SU(3) electrons at fillings 2/5, 3/5 and 3/2 of the lowest Landau level, with softened Coulomb repulsion

Electrons with three degenerate flavours on the infinite plane are confined to the lowest Landau level, with ν particles per flux quantum. Lengths are in magnetic lengths ℓ, and energies in e²/ℓ. The Coulomb law is softened over a length 1.5. The pair potential is v(r) = 1/√(r² + 2.25), with transform v̂(k) = 2π exp(−1.5k)/k. We bound ε, the least interaction energy per particle less the uniform mean field, over all flavour states, in this projected model.

Bounds are rounded outwards: lower ones and their terms down, and upper ones (the trial states' energies) up. Gaps and percentages come from the printed numbers.

The guiding centres Rⱼ have a structure factor s = ⟨|Σⱼ exp(ik·Rⱼ)|²⟩/N ≥ 0, averaged over angles and without the mean density's peak. Write x = k² and [f] = ∫s f exp(−x/2) dx. A particle has on average aₘ = 2ν − 2(−1)ᵐ + [Lₘ] ≥ 0 partners of relative angular momentum m, with Laguerre's Lₘ(x). Swapping a pair's flavours gives −(−1)ᵐ, so the SU(3) generators' structure factor, also nonnegative, has moments [Lₘ]′ = 16/3 − (4/3)aₘ for even m and −16/3 + (2/3)aₘ for odd m. With U = v̂/(4π), ε = ε₀ + [U]/2, where ε₀ = −½∫U exp(−x/2) dx = −0.25791, rounded down. Since s ≥ 0, any W ≤ U has [W] ≤ [U], and any Y ≥ 0 has [Y] ≥ 0. A certificate is a W whose moment the constraints bound from below. Interval arithmetic proves each inequality for all x > 0.

ν = 2/5.
W = 0.041L₀ + 0.01L₁ = 0.051 − 0.01x ≤ U

x | 0.5 | 1 | 2 | 3.3 | 7 | 10 | 15
U | 0.2448 | 0.1116 | 0.0424 | 0.0180 | 0.0036 | 0.0014 | 0.0004
W | 0.0460 | 0.0410 | 0.0310 | 0.0180 | −0.0190 | −0.0490 | −0.0990

So [W] = 0.062 − 0.102ν + 0.041a₀ + 0.01a₁, and ε ≥ −0.25791 + 0.01060 = −0.24731.

ν = 3/5.
W = 0.0214L₀ + 0.0034L₁ = 0.0248 − 0.0034x ≤ U

x | 0.5 | 1 | 2 | 5 | 7 | 10 | 15
U | 0.2448 | 0.1116 | 0.0424 | 0.0078 | 0.0036 | 0.0014 | 0.0004
W | 0.0231 | 0.0214 | 0.0180 | 0.0078 | 0.0010 | −0.0092 | −0.0262

So [W] = 0.036 − 0.0496ν + 0.0214a₀ + 0.0034a₁, and ε ≥ −0.25791 + 0.00312 = −0.25479.

ν = 3/2. No short certificate was found that gains much.

Upper bounds come from Hartree–Fock states with full flavours and one partly filled. Uniform occupation f of a flavour gives its particles fε₀.

State | ν = 2/5 | ν = 3/5 | ν = 3/2
uniform occupation | −0.1031 | −0.1547 | −0.2149
stripes | −0.2103 (period 4.5) | −0.2261 (period 4.5) | −0.2449 (period 4.4)
triangular Wigner crystal | −0.2222 | −0.2341 (of holes) | −0.2470
triangular crystal of 2-particle bubbles | −0.2146 | −0.2290 (of holes) | −0.2464

Optimized lower bounds follow, first from the pair constraints up to a given m, and last with one group of them left out.

Constraints | ν = 2/5 | ν = 3/5 | ν = 3/2 | Time
s ≥ 0 alone | −0.2580 | −0.2580 | −0.2580 | –
m ≤ 1 | −0.2473 | −0.2548 | −0.2580 | 0.05 s
m ≤ 3 | −0.2461 | −0.2548 | −0.2580 | 0.05 s
m ≤ 5 | −0.2461 | −0.2548 | −0.2580 | 0.07 s
m ≤ 7 | −0.2461 | −0.2547 | −0.2580 | 0.1 s
m ≤ 11 | −0.2460 | −0.2547 | −0.2580 | 0.2 s
m ≤ 15 | −0.2460 | −0.2547 | −0.2580 | 0.2 s
m ≤ 19 | −0.2460 | −0.2547 | −0.2580 | 0.2 s
m ≤ 18 without aₘ ≥ 0 | −0.2580 | −0.2580 | −0.2580 | –
m ≤ 19 without the flavour channel | −0.2460 | −0.2547 | −0.2580 | –

With gaps relative to the best trial energy:
At ν = 2/5, −0.2460 ≤ ε ≤ −0.2222 (11%); at maximal polarization, the pair constraints of the one partly filled flavour give ε ≥ −0.2451.
At ν = 3/5, −0.2547 ≤ ε ≤ −0.2341 (8.8%); at maximal polarization, the pair constraints of the one partly filled flavour give ε ≥ −0.2494.
At ν = 3/2, −0.2580 ≤ ε ≤ −0.2470 (4.5%); at maximal polarization, the pair constraints of the one partly filled flavour give ε ≥ −0.2555.

The first amplitudes at the relaxations' optima are uncertified, and 0 means under 0.0005. They're left out for ν = 3/2.

m | 0 | 1 | 2 | 3 | 4 | 5 | 6 | 7
pseudopotential Vₘ | 0.449 | 0.347 | 0.289 | 0.252 | 0.225 | 0.206 | 0.191 | 0.178
ν = 2/5: aₘ with pair constraints | 0 | 0 | 0 | 0.19 | 5.44 | 0.31 | 0 | 0
in the best trial state | 0 | 0.59 | 0 | 2.01 | 0 | 2.12 | 0 | 1.28
ν = 3/5: aₘ with pair constraints | 0 | 0 | 2.41 | 3.68 | 0 | 0 | 0 | 0
in the best trial state | 0 | 1.72 | 0 | 2.67 | 0 | 2.74 | 0 | 2.19